Two-electron density-matrix bounds for trans-hex-3-ene-1,5-diyne (C₆H₄), (6e, 6o)

The model geometry is planar C2h, with these bond lengths in Å: C1–C2, C5–C6 1.20; C2–C3, C4–C5 1.40; C3–C4 1.34; C1–H1, C6–H4 1.05; C3–H2, C4–H3 1.08. Angles: C2–C1–H1 180°, C1–C2–C3 180°, C4–C5–C6 180°, C5–C6–H4 180°, C2–C3–C4 123°, H2–C3–C4 121°. Dihedral: C2–C3–C4–C5 180°. H is the Coulomb Hamiltonian of 6 electrons in the 6 natural orbitals of a ¹Ag CASSCF/cc-pVDZ solution, with 17 inner orbitals (9 ag, 8 bu) kept full. This finite model is defined by its integrals in double precision, and its lower bounds say nothing about the continuum.

Orbitals (C2h labels; main atomic weights):
1 (au): π(C–C); C2/C5 2p 43%, C3/C4 2p 29%
2 (bg): π(C1–C2, C5–C6); C2/C5 2p 52%, C1/C6 2p 44%
3 (au): π(C3–C4); C3/C4 2p 65%, C1/C6 2p 29%
4 (bg): π*(C3–C4); C3/C4 2p 61%, C1/C6 2p 31%
5 (au): π*(C1–C2, C5–C6); C2/C5 2p 52%, C1/C6 2p 43%
6 (bg): π*(C–C); C2/C5 2p 40%, C3/C4 2p 34%

The determinant Φ with occupations |222000⟩ lies at −229.3984 hartree. E is H's lowest singlet eigenvalue, in millihartree (mEh) from there, and −E will be called the correlation energy. How closely does each positivity condition bound E, and what does it forbid?

Energy bounds are rounded outwards (lower ones down, upper ones up). The gaps and percentages that follow come from the printed numbers, and are rounded down where marked ≥.

⟨H⟩ is linear in the one- and two-electron density matrices (the moments), so its minimum under conditions that every state obeys is a lower bound, here certified in interval arithmetic. The minimizing moments are called the optimum. With annihilators a, occupations n = a†a and their total N, ⟨B†B⟩ ≥ 0 for any linear combination B of monomials aa (D), a†a† (Q) or a†a (G). For aaa (T1) or a†aa (T2), the three-electron terms cancel in ⟨B†B + BB†⟩ ≥ 0. The moments are spin-invariant, and obey the sum rules ⟨X(N − 6)⟩ = ⟨XS_z⟩ = 0 for X = 1 or a†a. So the 6 electrons form 6 singlet and 9 triplet pairs, as do the 6 holes. The 201 distinct moments fill blocks of these sizes.
operators | Ag | Bg | Au | Bu
D, Q, spin 0 | 12 | 0 | 0 | 9
D, Q, spin 1 | 6 | 0 | 0 | 9
G, spin 0 | 18 | 0 | 0 | 18
G, spin 1 | 18 | 0 | 0 | 18
T1, spin 1/2 | 0 | 35 | 35 | 0
T1, spin 3/2 | 0 | 10 | 10 | 0
T2, spin 1/2 | 0 | 108 | 108 | 0
T2, spin 3/2 | 0 | 45 | 45 | 0

H couples Φ by V = 78 mEh to a function with occupations |220200⟩ that lies Δ = 447 above it, so those two alone reach about Δ/2 − √(V² + Δ²/4) = −13. Full CI (92 ¹Ag functions) gives a state Ψ with the leading weights |222000⟩ 0.895, |220200⟩ 0.033, |121101⟩ 0.014, |211110⟩ 0.012, |112011⟩ 0.0082, |112110⟩ 0.0061 and occupations 1.952, 1.944, 1.888, 0.120, 0.054, 0.043. Ψ proves E ≤ −75.8621 and is numerically exact, so a lower bound's gap to that is its own slack. Among cheaper upper bounds, CISD (30 functions) gives −71.4, CISDT (62 functions) gives −71.6 and CISDTQ (87 functions) gives −75.795.

In the ladder, Pauli caps each spin orbital at one electron. An eigenvalue is the least value of a condition's mean square over B with coefficients of norm 1, and the last column has those below −10⁻⁵ of the next two conditions, at each optimum.
conditions | E ≥ | gap | gap over −E | seconds | eigenvalues
D | −1709 | 1633.1379 | 2153% | 0.02 | Q −2.0, G −6.0
D+Pauli | −1259 | 1183.1379 | 1560% | 0.02 | Q −0.99, G −3.2
DQ | −341 | 265.1379 | 349% | 0.02 | G −2.0, T1 −0.50
DG | −80.93 | 5.0679 | 6.7% | 0.04 | Q −0.026, T1 −0.026
DQG | −80.08 | 4.2179 | 5.6% | 0.04 | T1 −0.0076, T2 −0.012
DQG+T1 | −76.418 | 0.5559 | 0.73% | 0.08 | T2 −0.00099
DQG+T2 | −75.9056 | 0.0435 | 0.057% | 0.4 | –
DQG+T1+T2 | −75.9042 | 0.0421 | 0.055% | 0.4 | –

D alone lets orbital 2 [π(C1–C2, C5–C6)] hold 2.93 electrons, and Pauli closes 28% of the D gap.

The D+Pauli optimum violates Q, for example on orbitals 1 [π(C–C)] and 2 [π(C1–C2, C5–C6)]. Take B₁ = a†₁↑a†₁↓ and B₂ = a†₂↑a†₂↓.
rounded mean of | Ψ | D+Pauli
B₁†B₁ = (1−n₁↑)(1−n₁↓) = 1 − n₁↑ − n₁↓ + n₁↑n₁↓ | 0.007 | 0.488
B₂†B₂ = (1−n₂↑)(1−n₂↓) = 1 − n₂↑ − n₂↓ + n₂↑n₂↓ | 0.013 | 0.305
B₁†B₂ = a₁↓a₁↑a†₂↑a†₂↓ = a†₂↑a†₂↓a₁↓a₁↑ | 0.008 | −1.328
In the last column the cross term's size exceeds the Cauchy–Schwarz limit √(0.488×0.305) = 0.386. For B = B₁ + B₂, ⟨B†B⟩ = 0.488 + 0.305 − 2×1.328 = −1.863, against 0.036 in Ψ. In all, Q closes 78% of the D+Pauli gap. Imposing this 2×2 block alone gives E ≥ −1169, or 9.8% of the gain from Q. All of Q on these 2 orbitals gives E ≥ −1028, or 25% of that gain.

The DQ optimum violates G, for example on orbitals 3 [π(C3–C4)] and 4 [π*(C3–C4)]. Take B₁ = a†₄↓a₃↓ and B₂ = a†₃↑a₄↑.
rounded mean of | Ψ | DQ
B₁†B₁ = n₃↓(1−n₄↓) = n₃↓ − n₃↓n₄↓ | 0.925 | −0.152
B₂†B₂ = (1−n₃↑)n₄↑ = n₄↑ − n₃↑n₄↑ | 0.041 | −0.152
B₁†B₂ = a†₃↓a₄↓a†₃↑a₄↑ = a†₃↑a†₃↓a₄↓a₄↑ | −0.176 | −0.887
The last column's −0.152 for B₁ is already impossible, and the cross term makes it worse. For B = B₁ + B₂, ⟨B†B⟩ = −0.152 − 0.152 − 2×0.887 = −2.078, against 0.614 in Ψ. In all, G closes 98% of the DQ gap. Imposing this 2×2 block alone gains next to nothing. All of G on these 2 orbitals gains next to nothing.

The DG optimum violates Q, for example on orbitals 2 [π(C1–C2, C5–C6)], 3 [π(C3–C4)] and 4 [π*(C3–C4)]. Take B₁ = a†₄↑a†₄↓, B₂ = a†₃↑a†₃↓ and B₃ = a†₂↑a†₂↓.
rounded mean of | Ψ | DG
B₁†B₁ = (1−n₄↑)(1−n₄↓) = 1 − n₄↑ − n₄↓ + n₄↑n₄↓ | 0.921 | 0.924
B₂†B₂ = (1−n₃↑)(1−n₃↓) = 1 − n₃↑ − n₃↓ + n₃↑n₃↓ | 0.039 | 0.047
B₃†B₃ = (1−n₂↑)(1−n₂↓) = 1 − n₂↑ − n₂↓ + n₂↑n₂↓ | 0.013 | 0.011
B₁†B₂ = a₄↓a₄↑a†₃↑a†₃↓ = a†₃↑a†₃↓a₄↓a₄↑ | −0.176 | −0.183
B₁†B₃ = a₄↓a₄↑a†₂↑a†₂↓ = a†₂↑a†₂↓a₄↓a₄↑ | −0.049 | −0.078
B₂†B₃ = a₃↓a₃↑a†₂↑a†₂↓ = a†₂↑a†₂↓a₃↓a₃↑ | 0.010 | 0.002
For B = B₁ + 3B₂ + 4B₃, the last column gives ⟨B†B⟩ = 0.924 + 9×0.047 + 16×0.011 − 6×0.183 − 8×0.078 + 24×0.002 = −0.151, against 0.272 in Ψ. In all, Q closes 17% of the DG gap. Imposing this 3×3 block alone gains next to nothing. All of Q on these 3 orbitals gains next to nothing.

The DQG optimum violates T1, for example on orbitals 1 [π(C–C)], 2 [π(C1–C2, C5–C6)], 4 [π*(C3–C4)], 5 [π*(C1–C2, C5–C6)] and 6 [π*(C–C)]. Take B₁ = a₆↑a₄↑a₂↑ and B₂ = a₅↑a₄↑a₁↑ (braces are anticommutators).
rounded mean of | Ψ | DQG
{B₁†, B₁} = n₂↑n₄↑n₆↑ + (1−n₂↑)(1−n₄↑)(1−n₆↑) = 1 − n₂↑ − n₄↑ − n₆↑ + n₂↑n₄↑ + n₂↑n₆↑ + n₄↑n₆↑ | 0.0115 | 0.0086
{B₂†, B₂} = n₁↑n₄↑n₅↑ + (1−n₁↑)(1−n₄↑)(1−n₅↑) | 0.0071 | 0.0028
{B₁†, B₂} = [n₄↑ + (1−n₄↑)]a†₂↑a†₆↑a₅↑a₁↑ = a†₂↑a†₆↑a₅↑a₁↑ | −0.0078 | −0.0081
In the last column the cross term's size exceeds the Cauchy–Schwarz limit √(0.0086×0.0028) = 0.0049. For B = B₁ + B₂, ⟨B†B + BB†⟩ = 0.0086 + 0.0028 − 2×0.0081 = −0.0048, against 0.0030 in Ψ. In all, T1 closes 87% of the DQG gap. Imposing this 2×2 block alone gives E ≥ −80.03, or 1.4% of the gain from T1. All of T1 on these 5 orbitals gives E ≥ −78.99, or 30% of that gain.

The DQG optimum violates T2, for example on orbitals 4 [π*(C3–C4)], 5 [π*(C1–C2, C5–C6)] and 6 [π*(C–C)]. Take B₁ = a†₄↓a₆↑a₅↑ and B₂ = a†₆↓a₅↑a₄↑.
rounded mean of | Ψ | DQG
{B₁†, B₁} = (1−n₄↓)n₅↑n₆↑ + n₄↓(1−n₅↑)(1−n₆↑) = n₄↓ − n₄↓n₅↑ − n₄↓n₆↑ + n₅↑n₆↑ | 0.0406 | 0.0468
{B₂†, B₂} = n₄↑n₅↑(1−n₆↓) + (1−n₄↑)(1−n₅↑)n₆↓ | 0.0067 | 0.0024
{B₁†, B₂} = [n₅↑ + (1−n₅↑)]a†₆↑a†₆↓a₄↓a₄↑ = a†₆↑a†₆↓a₄↓a₄↑ | 0.0108 | 0.0151
In the last column the cross term's size exceeds the Cauchy–Schwarz limit √(0.0468×0.0024) = 0.0106. For B = B₁ − 3B₂, ⟨B†B + BB†⟩ = 0.0468 + 9×0.0024 − 6×0.0151 = −0.0222, against 0.0361 in Ψ. In all, T2 closes 99% of the DQG gap. Imposing this 2×2 block alone gains next to nothing. All of T2 on these 3 orbitals gives E ≥ −80.03, or 1.2% of the gain from T2.

T2 closes 92% of the DQG+T1 gap. Its eigenvalue −0.00099 at that optimum belongs to B = 0.60 a†₃↓a₄↓a₃↑ − 0.38 n₃↑a₄↑ − 0.24 a†₃↑a₄↑a₁↑ + 0.22 n₃↓a₄↑ − 0.20 a†₃↓a₄↓a₁↑ + …

The optima's moments, here and above, are uncertified. In this selection, n with no arrow counts both spins, and S is an orbital's spin.
rounded mean of | Ψ | DQG+T1+T2 | DQG+T1 | DQG | DQ
n₁ | 1.952 | 1.952 | 1.951 | 1.950 | 1.000
n₂ | 1.944 | 1.944 | 1.943 | 1.942 | 1.000
n₃ | 1.888 | 1.888 | 1.887 | 1.882 | 1.000
n₄ | 0.120 | 0.120 | 0.121 | 0.124 | 1.000
n₅ | 0.054 | 0.054 | 0.054 | 0.055 | 1.000
n₆ | 0.043 | 0.043 | 0.043 | 0.047 | 1.000
a†₄↑a†₄↓a₃↓a₃↑ | −0.176 | −0.176 | −0.176 | −0.177 | −0.887
a†₅↑a†₅↓a₂↓a₂↑ | −0.072 | −0.072 | −0.072 | −0.075 | −0.050
a†₄↑a†₄↓a₁↓a₁↑ | −0.050 | −0.050 | −0.052 | −0.063 | 0.141
S₄·S₆ | −0.013 | −0.013 | −0.013 | −0.010 | −0.085
S₁·S₃ | −0.012 | −0.012 | −0.012 | −0.010 | −0.118

So −75.9042 ≤ E ≤ −75.8621. CISD provably holds at least 71.4/80.08 ≥ 89.1% of the correlation energy by DQG, and 71.4/75.9042 ≥ 94.0% by DQG+T1+T2.